The spin of six strongly repelling electrons on a seven-site cluster with 13 bonds

The seven sites have one orbital each, and the 13 bonds are 1–2–…–7, 1–7, 2–5, 3–5, 3–6, 3–7, 4–7 and 5–7. The Hamiltonian is H = −t Σ hᵢⱼ + U Σ nᵢ↑nᵢ↓, where hᵢⱼ = Σσ (c†ᵢσ cⱼσ + h.c.) hops along a bond. Here t = −1, so energies are in units of |t|.

This finite Hubbard model holds six electrons, and E(S) is its lowest energy with total spin S. Which spin does the ground state have at large U, and from which U on can that be proved?

Each U that suffices for the proof is rounded up, as are bounds marked ≤, and any U up to which a trial state wins is rounded down. Ratios and percentages come from the printed numbers.

The one-electron levels are −2.234086, −1.766759, −1, 0, 0.152587, 0.825484 and 4.022775. The fully polarized state fills the lowest six, for an energy of −4.0228 at any U. There is one hole, and the product of the matrix elements −t is positive around every loop, so Nagaoka's theorem puts that state among the lowest at U = ∞. Let T be the hopping, P project on states with no doubly occupied site, and Q = 1 − P. At U = ∞ only PTP is left.

S | multiplets in P | in Q | lowest of T | lowest of PTP
0 | 35 | 455 | −10.0017 | −3.3672
1 | 63 | 525 | −9.0017 | −3.8130
2 | 35 | 105 | −7.0823 | −3.9597
3 | 7 | 0 | −4.0228 | −4.0228

The septet wins at U = ∞, and since that state feels no repulsion, its energy E* ≈ −4.0228 is an upper bound at every U. For another spin, let γ be the height of PTP above E*, and κ the depth of T below E*, so that Q(H − E*)Q ≥ U − κ. With B = QTP, the Schur complement shows that this spin lies above E* once U > κ + ‖B(PTP − E*)⁻¹B†‖, and more crudely once U > κ + ‖B‖²/γ. For S = 2 the crude value is about 3.0595 + 17.43/0.0631. Keeping all of QHQ gives the exact U at which the spin passes E*. Each value is rounded up and verified (0.3 s in all), and covers every larger U.

S | κ | γ | ‖B‖² | U that suffices: crude | with the resolvent | with all of QHQ
0 | 5.9789 | 0.6556 | 25.47 | 44.9 | 24 | 16.4
1 | 4.9789 | 0.2098 | 23.96 | 120 | 38.8 | 32.6
2 | 3.0595 | 0.0631 | 17.43 | 280 | 71.9 | 68

So the ground state is a septet for every U ≥ 68. The crude test asks for 4.1 times that, and the resolvent for 1.06 times. Trial states show where full polarization fails. Moving the top electron to the lowest orbital with its spin reversed gains 3.0596, and costs U times the double occupancy Σ⟨nᵢ↑⟩⟨nᵢ↓⟩ = 0.5060×0.1665 + 0.5492×0.2956 + 2×0.7702×0.1627 + 2×0.8055×0.0386 + 0.7933×0.1354 ≈ 0.667. A Gutzwiller factor g on the doubly occupied amplitudes trades one for the other.

g | ⟨T⟩ − E* ≤ | double occupancy ≤ | beats E* for U <
1 | −3.0595 | 0.66674 | 4.58
0.7 | −2.8769 | 0.49503 | 5.81
0.5 | −2.3900 | 0.33341 | 7.16
0.3 | −1.3912 | 0.15259 | 9.11
0.2 | −0.6787 | 0.07410 | 9.15
0.1 | 0.1310 | 0.01962 | never

The best state with one reversed spin beats E* up to U = 67.9. The threshold for full polarization therefore lies between 67.9 and 68. The table's best Gutzwiller state gets to 13% of the latter. Uncertified values of E(S) − E*, for the spins that depend on U, are:

U | S = 0 | S = 1 | S = 2
2 | −3.380 | −3.111 | −1.940
5 | −1.526 | −1.509 | −1.022
10 | −0.399 | −0.567 | −0.475
20 | 0.119 | −0.142 | −0.180
50 | 0.440 | 0.075 | −0.024
100 | 0.548 | 0.143 | 0.021
200 | 0.602 | 0.177 | 0.042

Other electron numbers N < 7 go the same way.

N | E* | other S | κ | γ | ‖B‖² | U with the resolvent | with all of QHQ
2 | −4.0008 (S = 1) | 0 | 0.4674 | 0.1752 | 16.90 | 12 | 7.51
3 | −5.1018 (S = 1/2) | 3/2 | −0.1010 | 0.1010 | 0.00 | 0 | 0
4 | −5.3118 (S = 0) | 1 | 1.9231 | 0.0372 | 19.29 | 128 | 124
4 | the same | 2 | −0.3110 | 0.3110 | 0.00 | 0 | 0
5 | −5.2143 (S = 3/2) | 1/2 | 3.7874 | 0.2183 | 23.34 | 52.3 | 46.7
5 | the same | 5/2 | −0.3660 | 0.3660 | 0.00 | 0 | 0